7 to 40 fermions held together by springs and a Gaussian core

N identical fermions move in the three-dimensional continuum at zero total momentum, with H = Σpᵢ²/2m + Σv(rᵢⱼ) over all pairs and v(r) = r² + 2 exp(−(r/0.5)²). Units are ħ = m = 1. They have two spin states. Bound the bottom E of the spectrum when these hold 5 + 2, 6 + 1 or 20 + 20 particles.

Bounds are rounded outwards (lower ones down, upper ones up), with each boson energy in the summary rounded up. Gaps come from the printed numbers.

Pairs. At zero total momentum H is the sum over pairs of ap² + v with a = 2/N (Hall–Post), so an even pair is above that operator's lowest even level, and an odd pair above its lowest odd one. Even pairs outnumber odd ones by at most Σ(column − row) over the Young diagram whose columns are the spin populations.
Stars. H is also half the sum, over each choice of a central particle, of the others moving independently around it in ap² + v with a = 1/(N − 1) (Lévy-Leblond). They must fill its levels by Pauli's rule. Let Fₙ be the sum of the lowest n states; labels such as 1p count the levels within a partial wave. A spin state with n particles then contributes [(N − n)Fₙ + nFₙ₋₁]/2.
Upper bounds come from determinants of oscillator orbitals, the lowest being exp(−r²/2s), filled in the order x, y, z, xx, xy, xz, yy, …. With Q quanta, their internal kinetic energy is (Q + (3/2)(N − 1))/2s, and their potential energy is a sum of Talmi integrals Iₖ, the means of v in the densities r²ᵏ exp(−r²/2s). As v is convex in r², any tangent α + λr² lies below it, and that solvable problem bounds E from the same side (envelope theory).

N = 5 + 2. At a = 2/7 the even and odd levels are at least 1.907 and 2.775. The diagram gives −9, so at least 15 of the 21 pairs are odd, and E ≥ 6 × 1.907 + 15 × 2.775 ≥ 53.06. At a = 1/6 the lowest states are at or above 1.599 (1s), 2.193 (1p ×3) and 2.919 (1d ×5), so E ≥ F₅ + 2.5 F₄ + 2.5 F₂ + F₁ = 1 × 11.097 + 2.5 × 8.178 + 2.5 × 3.792 + 1 × 1.599 ≥ 42.62. The determinant has Q = 6 and ⟨H⟩ = 7.5/s + (81/16)I₀ + (231/16)I₁ − (33/16)I₂ + (57/16)I₃. At s = 0.288, I₀, I₁, … ≈ 1.1970, 1.5408, 2.0465, 2.6012, so ⟨H⟩ ≈ 26.042 + 33.351 and E ≤ 59.40. The tangent at r = 1.17 has α ≈ 0.05424 and λ ≈ 0.9665, so E ≥ 21α + 15√(14λ) ≥ 56.31.

N = 6 + 1. At a = 2/7 the even and odd levels are at least 1.907 and 2.775. The diagram gives −14, so on average at least 17.5 of the 21 pairs are odd, and E ≥ 3.5 × 1.907 + 17.5 × 2.775 ≥ 55.23. At a = 1/6 the lowest states are at or above 1.599 (1s), 2.193 (1p ×3) and 2.919 (1d ×5), so E ≥ 0.5 F₆ + 3 F₅ + 3 F₁ = 0.5 × 14.016 + 3 × 11.097 + 3 × 1.599 ≥ 45.09. The determinant has Q = 7 and ⟨H⟩ = 8/s + (25/8)I₀ + (67/4)I₁ − (35/8)I₂ + (11/2)I₃. At s = 0.285, I₀, I₁, … ≈ 1.1917, 1.5276, 2.0263, 2.5745, so ⟨H⟩ ≈ 28.07 + 34.61 and E ≤ 62.68. The tangent at r = 1.2 has α ≈ 0.04260 and λ ≈ 0.9748, so E ≥ 21α + 16√(14λ) ≥ 60.00.

N = 20 + 20. At a = 1/20 the even and odd levels are at least 1.200 and 1.418. The diagram gives −360, so at least 570 of the 780 pairs are odd, and E ≥ 210 × 1.200 + 570 × 1.418 ≥ 1060. At a = 1/39 the lowest states are at or above 1.079 (1s), 1.192 (1p ×3), 1.377 (1d ×5), 1.607 (1f ×7), 1.670 (2s) and 1.826 (2p ×3), so E ≥ 20 F₂₀ + 20 F₁₉ = 20 × 29.937 + 20 × 28.111 ≥ 1160. The determinant has Q = 90 and ⟨H⟩ = 74.25/s + ⟨V⟩. At s = 0.133, ⟨H⟩ ≈ 558.3 + 976.4 and E ≤ 1535. The tangent at r = 0.97 has α ≈ 0.2210 and λ ≈ 0.8144, so E ≥ 780α + 148.5√(80λ) ≥ 1371.

Summary. The first bound puts every pair in the even level. The gap is between the best lower bound and the upper one, relative to the trial state's kinetic energy.
N | no Pauli rule | parity | stars | envelope | upper bound | gap
5 + 2 | 40.04 | 53.06 | 42.62 | 56.31 | 59.40 | 12% (envelope)
6 + 1 | 40.04 | 55.23 | 45.09 | 60.00 | 62.68 | 9.5% (envelope)
20 + 20 | 936 | 1060 | 1160 | 1371 | 1535 | 29% (envelope)
Subtracting the energy of a Gaussian state of as many bosons proves that antisymmetry costs at least 56.31 − 40.48 = 15.83 for N = 5 + 2, 60.00 − 40.48 = 19.52 for N = 6 + 1 and 1371 − 987 = 384 for N = 40.